Building Bazley's bound for ¹Σg⁺, ³Σu⁺ and ¹Σu⁺ in Li₂H₂⁶⁺ (line with spacings R, 2R and R, R = 1.25 bohr)

Two electrons move in the continuum around fixed nuclei: Li(1), H(1), H(2) and Li(2) lie on a line in that order, with spacings R, 2R and R, where R = 1.25. In atomic units Ĥ = h₁ + h₂ + 1/r₁₂, with h = −∇²/2 − 3/r_Li(1) − 1/r_H(1) − 1/r_H(2) − 3/r_Li(2). Energies omit the nuclear repulsion, 2·3/1.25 + 1/2.5 + 2·3/3.75 + 9/5 = 8.6. The point group is D∞h, of whose rotations about the z axis only multiples of 45° are used to sort the states. In each of the sectors ¹Σg⁺ (totally symmetric), ³Σu⁺ (transforming like z) and ¹Σu⁺, the levels are E₀ ≤ E₁ ≤ …, with each multiplet counted once. Which configurations carry the lower bound on E₀?

Bounds are rounded outwards (lower ones down, upper ones up), and M's diagonal is rounded up with a margin. Gaps and percentages come from the printed numbers.

The states of h below −1.68 are counted by the eigenvalues above 1 of its Birman–Schwinger kernel. Expanding that in 1540 Sturmians, with a bound on the rest, shows that eigenvalue number 18 is at most 0.985, so there are only 17: 5×σg + 4×σu + 2×πu + πg + δg. Gaussian orbitals |i⟩ approximate those, and πu + πg + 3×σg + 3×σu more, marked °, allow for correlation. Bounds on their residuals prove h ≥ Σ eᵢ|i⟩⟨i| − 1.68(1 − P), where P projects on all 27. These are the main ones used below, with their radius about the centre of charge, their mean inverse distance from each kind of centre (which shows where they sit) and their e:

orbital | √⟨r²⟩ | ⟨1/r_Li(1)⟩ | ⟨1/r_H(1)⟩ | e
1σg | 2.52 | 1.59 | 0.56 | −6.194
1σu | 2.52 | 1.59 | 0.56 | −6.194
2σg | 1.63 | 0.55 | 0.90 | −3.524
2σu | 1.83 | 0.61 | 0.95 | −3.304
3σg | 3.2 | 0.48 | 0.43 | −2.361
3σu | 3.4 | 0.50 | 0.36 | −2.310
4σg | 2.2 | 0.54 | 0.57 | −2.120
5σu° | 2.8 | 0.76 | 0.57 | −1.057
6σu° | 2.7 | 1.04 | 0.73 | −0.906
7σg° | 3.1 | 1.08 | 0.66 | −0.678
7σu° | 2.8 | 0.88 | 0.91 | −0.429

Without repulsion a configuration has its bare energy, the sum of its e. A state with an electron outside P is only known to lie above −6.194 − 1.68 = −7.874, a ceiling on every bound from these orbitals. Bazley's projection restores part of the repulsion: by Cauchy–Schwarz, 1/r₁₂ is at least the operator that is (Q r₁₂ Q)⁻¹ on a set Q of configurations and 0 elsewhere, so that replacement lowers every level. A bound is set either by an eigenvalue of the matrix inside Q or by something left outside. Q starts from the lowest configuration. Each later step adds the lowest one outside if that holds the bound down, and otherwise the one that gains most at that step. The first few give a certificate: with their bare energies D on a diagonal and a rounded matrix M ≥ Q r₁₂ Q, completing squares in D + M⁻¹ − x leaves as many negative ones as there are eigenvalues below x. That is done with the exact M⁻¹ and shown rounded, without terms under 0.0005, and rounding M and x can leave it a little below the table's row for the same configurations. The conclusions use each table's last row, and not these short certificates.

¹Σg⁺ has 8·9/2 (σg⊗σg) + 7·8/2 (σu⊗σu) + 3·4/2 (πu⊗πu) + 2·3/2 (πg⊗πg) + 1·2/2 (δg⊗δg) = 74 configurations. From above, 128 correlated Gaussians give −12.1729, which leaves 0.2151 to recover from bare (1σg)².

added to Q | its bare energy | bound set by | E₀ ≥ | recovered
(1σg)² | −6.194 − 6.194 = −12.388 | (1σu)² | −12.388 | 0.0%
(1σu)² | −6.194 − 6.194 = −12.388 | Q's matrix | −12.186 | 93.9%
1σu 2σu | −6.194 − 3.304 = −9.498 | Q's matrix | −12.185 | 94.4%
1σu 5σu° | −6.194 − 1.057 = −7.251 | Q's matrix | −12.185 | 94.4%
1σu 3σu | −6.194 − 2.310 = −8.504 | Q's matrix | −12.185 | 94.4%
1σg 2σg | −6.194 − 3.524 = −9.718 | Q's matrix | −12.184 | 94.8%
1σg 3σg | −6.194 − 2.361 = −8.555 | Q's matrix | −12.184 | 94.8%
all 74 |  | Q's matrix | −12.184 | 94.8%

For the first three, with x = −12.186:

rows of M | rows of M⁻¹, to four decimals | diagonal of D + M⁻¹ − x
2.85  −2.10  −0.26 | 0.7753  0.5694  0.0532 | 0.5733
−2.10  2.85  0.10 | 0.5694  0.7695  0.0261 | 0.5675
−0.26  0.10  2.72 | 0.0532  0.0261  0.3718 | 3.0598

The quadratic form is about 3.060(v₃ + 0.017v₁ + 0.009v₂)² + 0.572(v₁ + 0.994v₂)² + 0.0017v₂². Outside Q nothing is below 1σg 2σg at −9.718, so E₀ ≥ −12.186, against the table's −12.185. Ignoring everything outside Q, (1σg)² alone, with its own ⟨r₁₂⟩, would give the false −12.388 + 1/2.838 ≈ −12.036. Using only M's diagonal would give −12.037, which is 0.1359 above the upper bound.

³Σu⁺ has 8·7 (σg⊗σu) + 3·2 (πu⊗πg) = 62 configurations. From above, 128 correlated Gaussians give −12.1729, which leaves 0.2151 to recover from bare 1σg 1σu.

added to Q | its bare energy | bound set by | E₀ ≥ | recovered
1σg 1σu | −6.194 − 6.194 = −12.388 | Q's matrix | −12.186 | 93.9%
1σg 2σu | −6.194 − 3.304 = −9.498 | Q's matrix | −12.185 | 94.4%
1σg 5σu° | −6.194 − 1.057 = −7.251 | Q's matrix | −12.185 | 94.4%
1σg 3σu | −6.194 − 2.310 = −8.504 | Q's matrix | −12.185 | 94.4%
1σu 2σg | −6.194 − 3.524 = −9.718 | Q's matrix | −12.184 | 94.8%
1σu 3σg | −6.194 − 2.361 = −8.555 | Q's matrix | −12.184 | 94.8%
1σu 4σg | −6.194 − 2.120 = −8.314 | Q's matrix | −12.184 | 94.8%
all 62 |  | Q's matrix | −12.184 | 94.8%

For the first three, with x = −12.186:

rows of M | rows of M⁻¹, to four decimals | diagonal of D + M⁻¹ − x
4.95  −0.26  −0.17 | 0.2034  0.0188  0.0106 | 0.0014
−0.26  2.79  0.03 | 0.0188  0.3602  −0.0024 | 3.0482
−0.17  0.03  3.21 | 0.0106  −0.0024  0.3121 | 5.2471

The quadratic form is about 5.247(v₃ + 0.002v₁)² + 3.048(v₂ + 0.006v₁)² + 0.0012v₁². Outside Q nothing is below 1σu 2σg at −9.718, so E₀ ≥ −12.186, against the table's −12.185.

¹Σu⁺ has 8·7 (σg⊗σu) + 3·2 (πu⊗πg) = 62 configurations. From above, 256 correlated Gaussians give −10.6816, which leaves 1.7064 to recover from bare 1σg 1σu.

added to Q | its bare energy | bound set by | E₀ ≥ | recovered
1σg 1σu | −6.194 − 6.194 = −12.388 | Q's matrix | −11.031 | 79.5%
1σg 3σu | −6.194 − 2.310 = −8.504 | Q's matrix | −11.024 | 79.9%
1σu 3σg | −6.194 − 2.361 = −8.555 | Q's matrix | −11.010 | 80.8%
1σu 4σg | −6.194 − 2.120 = −8.314 | Q's matrix | −11.004 | 81.1%
1σg 6σu° | −6.194 − 0.906 = −7.100 | Q's matrix | −10.994 | 81.7%
1σu 7σg° | −6.194 − 0.678 = −6.872 | Q's matrix | −10.983 | 82.3%
1σg 7σu° | −6.194 − 0.429 = −6.623 | Q's matrix | −10.967 | 83.3%
all 62 |  | Q's matrix | −10.840 | 90.7%

For the first three, with x = −11.013:

rows of M | rows of M⁻¹, to four decimals | diagonal of D + M⁻¹ − x
0.738  −0.130  −0.095 | 1.3804  0.0859  0.0793 | 0.0054
−0.130  3.707  −1.751 | 0.0859  0.3571  0.1785 | 2.8661
−0.095  −1.751  3.548 | 0.0793  0.1785  0.3721 | 2.8301

The quadratic form is about 2.866(v₂ + 0.030v₁ + 0.062v₃)² + 2.819(v₃ + 0.026v₁)² + 0.0008v₁². Outside Q nothing is below 1σu 2σg at −9.718, so E₀ ≥ −11.013, against the table's −11.010.

Taking out of the full Q every configuration with an orbital of one symmetry lowers the bounds by:

orbitals | ¹Σg⁺ | ³Σu⁺ | ¹Σu⁺
σg | 0.204 (to bare (1σg)²) | 0.204 (to bare 1σg 1σu) | 1.548 (to bare 1σg 1σu)
σu | 0.204 (to bare (1σu)²) | 0.204 (to bare 1σg 1σu) | 1.548 (to bare 1σg 1σu)
πu | under 0.001 | under 0.001 | 0.027
πg | under 0.001 | under 0.001 | 0.027
δg | under 0.001 | unused | unused

The full bounds took 24 s. In the vector that attains each (uncertified), the slack comes from the projected repulsion and from replacing h by e. Those two parts reach from the unrounded bound up to that vector's own true energy, and so need not add up to the gap to the Gaussians' upper bound. That gap is also given relative to the ionization energy (the ion's ground energy, from a separate trial function, less this level's upper bound: −6.189 + 12.172 = 5.983 for ¹Σg⁺, −6.189 + 12.172 = 5.983 for ³Σu⁺, −6.189 + 10.681 = 4.492 for ¹Σu⁺).

sector | leading weights | true − projected repulsion | ⟨h₁ + h₂⟩ − bare | gap
¹Σg⁺ | (1σg)² 0.500, (1σu)² 0.499 | under 0.0002 | 0.0108 | 0.0111 (0.19%)
³Σu⁺ | 1σg 1σu 0.999 | under 0.0002 | 0.0108 | 0.0111 (0.19%)
¹Σu⁺ | 1σg 1σu 0.978, 1σu 2σg 0.0053, 1σg 2σu 0.0046 | 1.6291 − 1.4661 = 0.1630 | 0.0179 | 0.1584 (3.5%)